The transverse-field Ising model on a 9-site fragment of the face-centred cubic lattice, at Γ = 3

With Pauli matrices on 9 sites, H = C − Γ Σ Xᵢ and C = Σ J ZᵢZⱼ over 16 bonds:
J = 1 on 1–5, 1–6, 2–5, 2–7, 3–6, 3–8, 4–7, 4–8, 5–6, 5–7, 5–9, 6–8, 6–9, 7–8, 7–9, 8–9
Bound the lowest energy E₀.

Bounds are rounded outwards (lower ones down, upper ones up), and the values g(b) are rounded down before they are summed. Errors come from the printed bounds.

C is least, −8, in 2 configurations, such as {5,6,7,8} down, which frustrates 5–6, 5–7, 6–8, 7–8. So −8 − 9×3 = −35 ≤ E₀ ≤ −27, the energy with every X = 1. Give each site half of its bonds' energy, of size at most ½Σ|J|. Xᵢ anticommutes with that, so E₀ ≥ −4×√(3² + 1²) − √(3² + 2²) − 4×√(3² + 2.5²) ≥ −31.876. That ignores frustration. Sharing out only 0.85C, and bounding the rest by C's minimum, E₀ ≥ −0.15×8 − 4×√(3² + 0.85²) − √(3² + 1.7²) − 4×√(3² + 2.125²) ≥ −31.826.

No off-diagonal element is positive, so E₀ ≥ min Hψ/ψ over configurations, for any ψ > 0 (Barta). Take ψ = r^(C/2) with r = 0.87. If flipping site i raises C by 2bᵢ, then Hψ/ψ = Σ g(bᵢ) with g(b) = −b/2 − 3×0.87ᵇ, which is at least −3.996 at b = 5, −3.719 at 4, −3.476 at 3, −3.271 at 2, −3.11 at 1, −3 at 0, −2.949 at −1, −2.964 at −2, −3.056 at −3, −3.237 at −4, −3.52 at −5. The worst configuration at each value of C:
C | configurations | down spins of the worst | Hψ/ψ
−8 | 2 | {5,6,7,8} | g(4) + 4g(2) + 4g(1) ≥ −29.243
−6 | 32 | {5,6,7} | 2g(3) + 3g(2) + g(1) + 2g(0) + g(−1) ≥ −28.824
−4 | 104 | {6,7} | 2g(5) + 5g(0) + 2g(−1) ≥ −28.89
−2 | 96 | {3,4,5} | g(5) + 2g(2) + 2g(0) + 3g(−1) + g(−2) ≥ −28.349
0 | 78 | {5,6} | 2g(3) + g(2) + 3g(0) + g(−2) + 2g(−3) ≥ −28.299
2 | 96 | {3,5} | g(5) + g(2) + 2g(0) + g(−1) + 2g(−2) + 2g(−3) ≥ −28.256
4 | 48 | {1,2,3} | 3g(2) + 2g(−1) + g(−2) + 2g(−3) + g(−4) ≥ −28.024
6 | 32 | {5} | g(5) + 2g(0) + 3g(−2) + 2g(−3) + g(−5) ≥ −28.52
8 | 14 | {1,2} | 2g(2) + g(−1) + 2g(−2) + 2g(−3) + g(−4) + g(−5) ≥ −28.288
12 | 8 | {1} | g(2) + 3g(−2) + 2g(−3) + g(−4) + 2g(−5) ≥ −28.552
16 | 2 | {} | 4g(−2) + g(−4) + 4g(−5) ≥ −29.173
So Barta's bound is E₀ ≥ −29.243.

The eigenvector certifies −28.09542 ≤ E₀ ≤ −28.09541. It has mean X ≈ 0.97, and weight ≈ 0.013 on the 2 minima of C. Optimized Barta and Rayleigh bounds, with sizes counted after symmetry, and errors from that upper end relative to the 1.09541 that it gains below −27:
  log ψ ∝ C (1 parameter): −29.229 (103%) and −28.084 (1.0%)
  a weight per bond (3 parameters): −29.010 (83%) and −28.085 (0.95%)
  + ZᵢZⱼ at distance 2 (7 parameters): −28.190 (8.6%) and −28.09528 (0.012%)
  + all ZᵢZⱼ (8 parameters): −28.176 (7.4%) and −28.09529 (0.011%)
  + any function of each bᵢ (13 parameters): −28.112 (1.5%) and −28.09541 (<0.01%)
Minimizing ⟨H⟩ subject only to ⟨O†O⟩ ≥ 0 needs no enumeration. It gives −28.127 (2.9%; 27 moments) with O spanned by 1 and single Paulis, −28.127 (2.9%; 54 moments) with bond ZZ too and −28.09566 (0.023%; 288 moments, 0.6 s) with all bond strings.

The two simple lower bounds at other fields, each retuned, with wC shared out among the sites and the rest bounded by C's minimum:
Γ | w | anticommutation ≥ | r | Barta ≥ | E₀ ≤
0.25 | 0.05 | −10.01 | 0.555 | −8.89 | −8.19
1 | 0.3 | −15.95 | 0.736 | −13.41 | −11.56
10 | 1 | −91.63 | 0.9537 | −90.81 | −90.37